Free energy of the hard-core lattice gas on the stacked square–octagon lattice with two types of bond

The infinite stacked square–octagon lattice has sites A, B, C and D in each cell (x,y,z). With a bare letter meaning cell 0, the bonds of type 1 are the translates of A–B, A–C, A–D(0,−1,0), B–C(−1,0,0), B–D and C–D; those of type 2 are the translates of A–A(0,0,1), B–B(0,0,1), C–C(0,0,1) and D–D(0,0,1). Each site holds n = 0 or 1 particles. The Boltzmann weight has a factor (1 − nᵢnⱼ) for each bond of type 1, (3/2)^(nᵢnⱼ) for each bond of type 2 and (1/5)^nᵢ for each site. Z sums these weights on a box of N sites with free boundaries. Bound p = lim (ln Z)/N, which is −βf per site.

Bounds are rounded outwards (lower ones down, upper ones up). Gaps and percentages come from the printed numbers.

Label sublattices by x + y mod 2, and give the states 0, 1 independent probabilities (4/5, 1/5) on A₀, B₁, C₁ and D₀; (1, 0) on A₁, B₀, C₀ and D₁, which breaks no exclusion. By Gibbs–Bogoliubov, p is at least any state's entropy plus its mean log weight, here 0.2502 + (1/50) ln(3/2) + (1/10) ln(1/5), so p ≥ 0.0973.

Order the sites by z, then y, then x, then letter, and write the weight as a product of one factor W per site, which depends on that site and on a few earlier ones, its shield. Summing over the last site turns its W into a number R(shield), and so on backwards, so each site multiplies Z by between min R and max R. Moving a positive factor from some sites in one W to their translates in another leaves p unchanged, and can make R more even. Each site is numbered 0, and its shield 1, 2, … is the first k of its list, but always includes those before the semicolon, with which it interacts.
A: D(0,−1,0), A(0,0,−1); C(−1,0,0), C(0,0,−1), B(0,0,−1), D(0,0,−1), B(1,0,−1), D(1,−1,0), A(0,1,−1), D(1,0,−1)
B: A, C(−1,0,0), B(0,0,−1); D(0,0,−1), A(0,1,−1), C(0,0,−1), C(0,1,−1), B(0,1,−1), B(1,0,−1), D(−1,0,0)
C: A, C(0,0,−1); B, B(1,0,−1), D(0,0,−1), D(1,−1,0), D(1,0,−1), A(1,0,−1), A(0,1,−1), C(1,0,−1)
D: C, B, D(0,0,−1); A(0,1,−1), C(0,1,−1), B(0,1,−1), D(0,1,−1), B(1,1,−1), C(−1,1,−1), A
States that break an exclusion within the shield cannot occur, and are left out.

With nothing moved, only the sites that interact with site 0 matter.
A: W = (1 − n₀n₁) · (3/2)^(n₀n₂) · (1/5)^n₀, so R(00) = 1 + 1/5 = 6/5, R(01) = 1 + 3/10 = 13/10, R(10) = R(11) = 1.
B: W = (1 − n₀n₁)(1 − n₀n₂) · (3/2)^(n₀n₃) · (1/5)^n₀, so R(000) = 1 + 1/5 = 6/5, R(001) = 1 + 3/10 = 13/10, and otherwise R = 1.
C: W = (1 − n₀n₁) · (3/2)^(n₀n₂) · (1/5)^n₀, so R(00) = 1 + 1/5 = 6/5, R(01) = 1 + 3/10 = 13/10, R(10) = R(11) = 1.
D: W = (1 − n₀n₁)(1 − n₀n₂) · (3/2)^(n₀n₃) · (1/5)^n₀, so R(000) = 1 + 1/5 = 6/5, R(001) = 1 + 3/10 = 13/10, and otherwise R = 1.
Hence 1 × 1 × 1 × 1 ≤ e^(4p) ≤ 13/10 × 13/10 × 13/10 × 13/10, and 0.000 ≤ p ≤ 0.263.

At k = 2, move factors from 2 of A to 0 of A; 1 of A to 0 of D; 1 of B to 0 of A; 2 of B to 0 of C; 1 of C to 0 of A; 2 of C to 0 of C; 2 of D to 0 of B and 1 of D to 0 of C.
A: W = (1 − n₀n₁) · (3/2)^(n₀n₂) · (1/5)^n₀ · (28/27)^(n₀ − n₂) · (6/5)^(−n₀ + n₁) · (8/9)^n₀, so R(00) = 1 + 112/729 = 841/729, R(01) = 27/28 + 2/9 = 299/252, R(10) = 6/5, R(11) = 81/70.
B: W = (1 − n₀n₁)(1 − n₀n₂) · (3/2)^(n₀n₃) · (1/5)^n₀ · (9/8)^(−n₀ + n₁ + n₂), so R(000) = 1 + 8/45 = 53/45, R(001) = 1 + 4/15 = 19/15, R(110) = R(111) = 81/64, and otherwise R = 9/8.
C: W = (1 − n₀n₁) · (3/2)^(n₀n₂) · (1/5)^n₀ · (8/9)^(2n₀) · (6/5)^n₁ · (26/25)^(n₀ − n₂), so R(00) = 1 + 0.164 = 1.164, R(01) = 0.962 + 0.237 = 1.199, R(10) = 1.200, R(11) = 1.154.
D: W = (1 − n₀n₁)(1 − n₀n₂) · (3/2)^(n₀n₃) · (1/5)^n₀ · (5/6)^n₀ · (9/8)^(n₁ + n₂), so R(000) = 1 + 1/6 = 7/6, R(001) = 1 + 1/4 = 5/4, R(110) = R(111) = 81/64, and otherwise R = 9/8.
Hence, rounding outwards, 841/729 × 9/8 × 1.153 × 9/8 ≤ e^(4p) ≤ 6/5 × 19/15 × 1.200 × 81/64, and 0.130 ≤ p ≤ 0.210.

Next, arbitrary moved factors are optimized for each side separately, the lower one by a local search. The upper bound is then the Markov entropy decomposition, which replaces the entropy per site by that of a site given its shield. Gaps are relative to Δ ≈ 0.156, the midpoint of the best bounds.
k | shield states | p ≥ | p ≤ | gap/Δ | time
2 | 24 | 0.148 | 0.168 | 13% | 0.1 s
3 | 30 | 0.1489 | 0.1585 | 6.2% | 0.1 s
4 | 45 | 0.1521 | 0.1585 | 4.1% | 0.1 s
5 | 75 | 0.1552 | 0.1582 | 1.9% | 0.1 s
6 | 130 | 0.1558 | 0.1573 | 0.96% | 0.1 s
7 | 200 | 0.1559 | 0.1570 | 0.71% | 0.2 s
8 | 356 | 0.15600 | 0.15666 | 0.42% | 0.2 s
9 | 586 | 0.15610 | 0.15644 | 0.22% | 0.3 s
10 | 840 | 0.15614 | 0.15642 | 0.18% | 0.5 s

The Bethe approximation, 0.15611, lies 0.019% of Δ below the best lower bound. At k = 9, the upper bound is 0.263 with nothing moved, 0.1674 with one-site factors, 0.15689 with pairs and 0.15644 with triples, as with all factors.

The local distribution that attains the k = 10 upper bound has, uncertified, ⟨nᵢnⱼ⟩ = 0.022 on type 2 and ⟨nᵢ⟩ = 0.125, against 0.020 and 0.100 in the product state. With the weight (1/5)^(nᵢ) changed to w^(nᵢ), w = 4/21 gives p ≤ 0.15041 and w = 21/100 gives p ≤ 0.16261. As p is convex in ln w, with slope ⟨nᵢ⟩, chords to p ≥ 0.15614 prove 0.117 ≤ ⟨nᵢ⟩ ≤ 0.133, averaged over sites.